Gap at charge neutrality of a Dirac cone in a hexagonal superlattice with plane group p6

In the infinite plane, H = σ·p + U + mσz with p = −i∇ and

U = 0.2 C₁ − 0.1 C₂ + 0.1 C₃
m = 0.5
C₁ = cos x + cos y + cos(x − y)
C₂ = cos 2x + cos 2y + cos(2x − 2y)
C₃ = cos(3x − y) + cos(2x − 3y) + cos(x + 2y)

The coordinates are the phases of the reciprocal basis vectors b₁ and b₂, the second anticlockwise of the first, and energies are in units of ħ|b₁| times the cone's velocity. Reciprocal vectors G = (h, j) have integer entries, and |G|² = h² + hj + j². Number the bands in order as …, −1, 1, …, continuing from the bare cones. Bound Δ = min E₁(k) − max E₋₁(k).

Bounds, including those on ‖W‖ and |k| below, are rounded outwards (lower ones down, upper ones up). Percentages and bounds on Δ come from the printed numbers.

Subdivision bounds the two entries of W = U + mσz: −0.11 ≤ 0.5 + 0.2 C₁ − 0.1 C₂ + 0.1 C₃ ≤ 1.11 and −1.11 ≤ −0.5 + 0.2 C₁ − 0.1 C₂ + 0.1 C₃ ≤ 0.11. So ‖W‖ ≤ 1.11.

H has no lowest level, so a truncated matrix A gives no bound by itself. In the window |E| < 0.73, and for |k| ≤ 0.578, an omitted wave keeps a margin d = |G| − 0.578 − 1.11 − 0.73. If every d is positive, the omitted block of H − E has an inverse between ±1/d, even while W is being switched on. So by the Schur complement, with N states kept, bands −1 and 1 lie between levels N/2 and N/2 + 1 of A − R and the same levels of A + R, where R = Σ W|p⟩⟨p|W/d over the omitted states. A bound counts only if it falls inside the window. Where a coarse search puts the edges:

states | least d | E₋₁ at Γ, in A | certified | E₁ at Γ, in A | certified
14 | (√3 − 0.578) − 1.84 ≈ −0.69 | −0.4292 | no bound | 0.4580 | no bound
38 | (√7 − 0.578) − 1.84 ≈ 0.23 | −0.4278 | [−0.476, −0.378] | 0.4502 | [0.36, 0.53]
86 | (√13 − 0.578) − 1.84 ≈ 1.19 | −0.42705 | [−0.42745, −0.42664] | 0.44634 | [0.44592, 0.44674]

In A, E₋₁ is too low with 14 or 38 states, and E₁ is too high with 14 or 38 states. The lattice's symmetries, with the spin turned to match, leave 1/6 of the zone, a triangle with corners Γ = (0, 0), K′ = (2/3, −1/3) and K = (1/3, 1/3).

k | bare cones | E₋₁ | E₁
Γ | 0, 0 | [−0.428, −0.426] | [0.445, 0.447]
(1/2, 0) | −0.50, 0.50 | [−0.550, −0.547] | [0.598, 0.602]
K′ | −0.58, 0.58 | [−0.567, −0.564] | [0.629, 0.634]

A is affine in k. On a triangle, the top Ritz value of A + R in the centre's states up to band −1 is convex, and so greatest at a corner. Six triangles give E₋₁ ≤ −0.422:

corners | top Ritz value there
Γ, (1/12, −1/24), (1/12, 1/12) | −0.422, −0.428, −0.437
(1/12, −1/24), (1/6, −1/12), (1/12, 1/12) | −0.429, −0.440, −0.437
(1/12, 1/12), (1/6, −1/12), (1/6, 1/6) | −0.442, −0.429, −0.477
(1/6, −1/12), (1/3, −1/6), (1/6, 1/6) | −0.436, −0.477, −0.465
(1/6, 1/6), (1/3, −1/6), K | −0.483, −0.441, −0.535
(1/3, −1/6), K′, K | −0.467, −0.532, −0.501

For E₁, add to A − R a large multiple of the projector on the centre's states up to band −1. By its rank, the least eigenvalue is still at most the level that bounds E₁. That is concave, and so least at a corner. Six triangles give E₁ ≥ 0.441:

corners | least eigenvalue there
Γ, (1/12, −1/24), (1/12, 1/12) | 0.441, 0.448, 0.457
(1/12, −1/24), (1/6, −1/12), (1/12, 1/12) | 0.448, 0.460, 0.457
(1/12, 1/12), (1/6, −1/12), (1/6, 1/6) | 0.462, 0.449, 0.502
(1/6, −1/12), (1/3, −1/6), (1/6, 1/6) | 0.456, 0.501, 0.489
(1/6, 1/6), (1/3, −1/6), K | 0.508, 0.464, 0.596
(1/3, −1/6), K′, K | 0.491, 0.592, 0.557

Conversely, E₋₁ ≥ −0.42745 at Γ and E₁ ≤ 0.44674 there too, so Δ ≤ 0.87419. The slack is the distance to that, as a share of its size. Now bisect the worst cell repeatedly, each half keeping its parent's bound if that is better.

triangles | max E₋₁ ≤ | min E₁ ≥ | Δ ≥ | slack | time
6 + 6 | −0.4228 | 0.4419 | 0.8647 | 1.1% | 0.2 s
24 + 24 | −0.4266 | 0.4459 | 0.8725 | 0.19% | 0.7 s

So 0.8725 ≤ Δ ≤ 0.87419. Discarding the cells whose bounds rule them out puts the maximum within 0.15 of Γ and the minimum within 0.073 of Γ, up to symmetry.